Energy bounds for the spin-½ Heisenberg–Ising chain with bonds from the substitution A → AB, B → BBAA

An infinite chain has spins Sₙ of length ½ (ħ = 1). A bond of type A adds Sₙ·Sₙ₊₁ to H, and one of type B adds 0.5 SᶻₙSᶻₙ₊₁. The letters are those of the infinite word that A → AB, B → BBAA generates. Bound the ground-state energy per site, e.

Bounds are rounded outwards (lower ones down, upper ones up). Gaps come from the printed bounds.

The word begins ABBBAABBAABBAAABABBBAABB. The letter counts transform by [[1, 2], [1, 2]], with leading eigenvalue 3, so A and B have frequencies 1/2 and 1/2. Counting longer words in the substituted ones gives theirs likewise. Share each term equally among the windows of three spins that hold it. H is the sum of the windows' operators, so e is at least the mean of their lowest levels.

bonds | frequency | operator | lowest level
AA | 1/4 | 0.5 S₁·S₂ + 0.5 S₂·S₃ | −0.5
AB | 1/4 | 0.5 S₁·S₂ + 0.25 Sᶻ₂Sᶻ₃ | −(2 + √17)/16 ≈ −0.3827
BA | 1/4 | 0.25 Sᶻ₁Sᶻ₂ + 0.5 S₂·S₃ | −(2 + √17)/16 ≈ −0.3827
BB | 1/4 | 0.25 Sᶻ₁Sᶻ₂ + 0.25 Sᶻ₂Sᶻ₃ | −0.125

So e ≥ −0.3476.

On four spins equal shares give −0.3397. Shares may depend on the word, if they still add up along the chain. These optimized and rounded ones do better:

bonds | frequency | operator | lowest level
AAA | 1/12 | 0.3 S₁·S₂ + 0.4 S₂·S₃ + 0.3 S₃·S₄ | −(5 + 2√7)/20 ≈ −0.5146
AAB | 1/6 | 0.3 S₁·S₂ + 0.6 S₂·S₃ + 0.3 Sᶻ₃Sᶻ₄ | −(3 + 3√6)/20 ≈ −0.5174
ABA | 1/12 | 0.1 S₁·S₂ − 0.1 Sᶻ₂Sᶻ₃ + 0.1 S₃·S₄ | −(2 + √17)/40 ≈ −0.1531
ABB | 1/6 | 0.1 S₁·S₂ + 0.2 Sᶻ₂Sᶻ₃ | −(1 + 2√2)/40 ≈ −0.0957
BAA | 1/6 | 0.3 Sᶻ₁Sᶻ₂ + 0.6 S₂·S₃ + 0.3 S₃·S₄ | −(3 + 3√6)/20 ≈ −0.5174
BAB | 1/12 | 0.3 Sᶻ₁Sᶻ₂ + 0.8 S₂·S₃ + 0.3 Sᶻ₃Sᶻ₄ | −(4 + √73)/20 ≈ −0.6272
BBA | 1/6 | 0.2 Sᶻ₂Sᶻ₃ + 0.1 S₃·S₄ | −(1 + 2√2)/40 ≈ −0.0957
BBB | 1/12 | 0.5 Sᶻ₂Sᶻ₃ | −0.125

So e ≥ −0.3227.

From above, cut the chain into blocks in symmetrized ground states, so that cut bonds average to zero. For example, open blocks have ground energies −0.750 for A, −0.125 for B, −1.616 for AAA, −1.090 for AAB, −1.508 for ABA, −0.890 for ABB, −0.809 for BAB and −0.375 for BBB. Optimized cuts give e ≤ −0.270 for blocks of up to 2 spins, −0.299 for 4, −0.3041 for 6, −0.3055 for 8, −0.3074 for 10, −0.3078 for 12 and −0.3084 for 14. With up to six, the main blocks are AAABA (33% of the spins), BBAAB (17%) and BBAAA (17%). After 6 substitutions A and B become blocks of 486 and 972 spins that tile the chain with the frequencies of A and B. On them, matrix-product states of bond dimension 16 have energies of at most −150.43 and −301.26, so the mean energy over the mean length gives e ≤ −0.30980.

In the optimized lower bounds below, each window may pass to the next any operator on their common spins, which can beat the shares printed above. A gap is the distance to −0.30980, as a fraction of |e| ≈ 0.30980.

spins | words | equal shares | gap | optimized | gap | time
3 | 4 | −0.3476 | 12% | −0.3476 | 12% | 0.1 s
4 | 8 | −0.3397 | 9.7% | −0.3182 | 2.7% | 0.5 s
5 | 12 | −0.331 | 6.8% | −0.3110 | 0.39% | 2 s
6 | 16 | −0.328 | 5.9% | −0.31070 | 0.29% | 4 s

Hence −0.31070 ≤ e ≤ −0.30980. The lower bound comes from the optimized windows of six spins in this table, by a separate certificate that is not printed.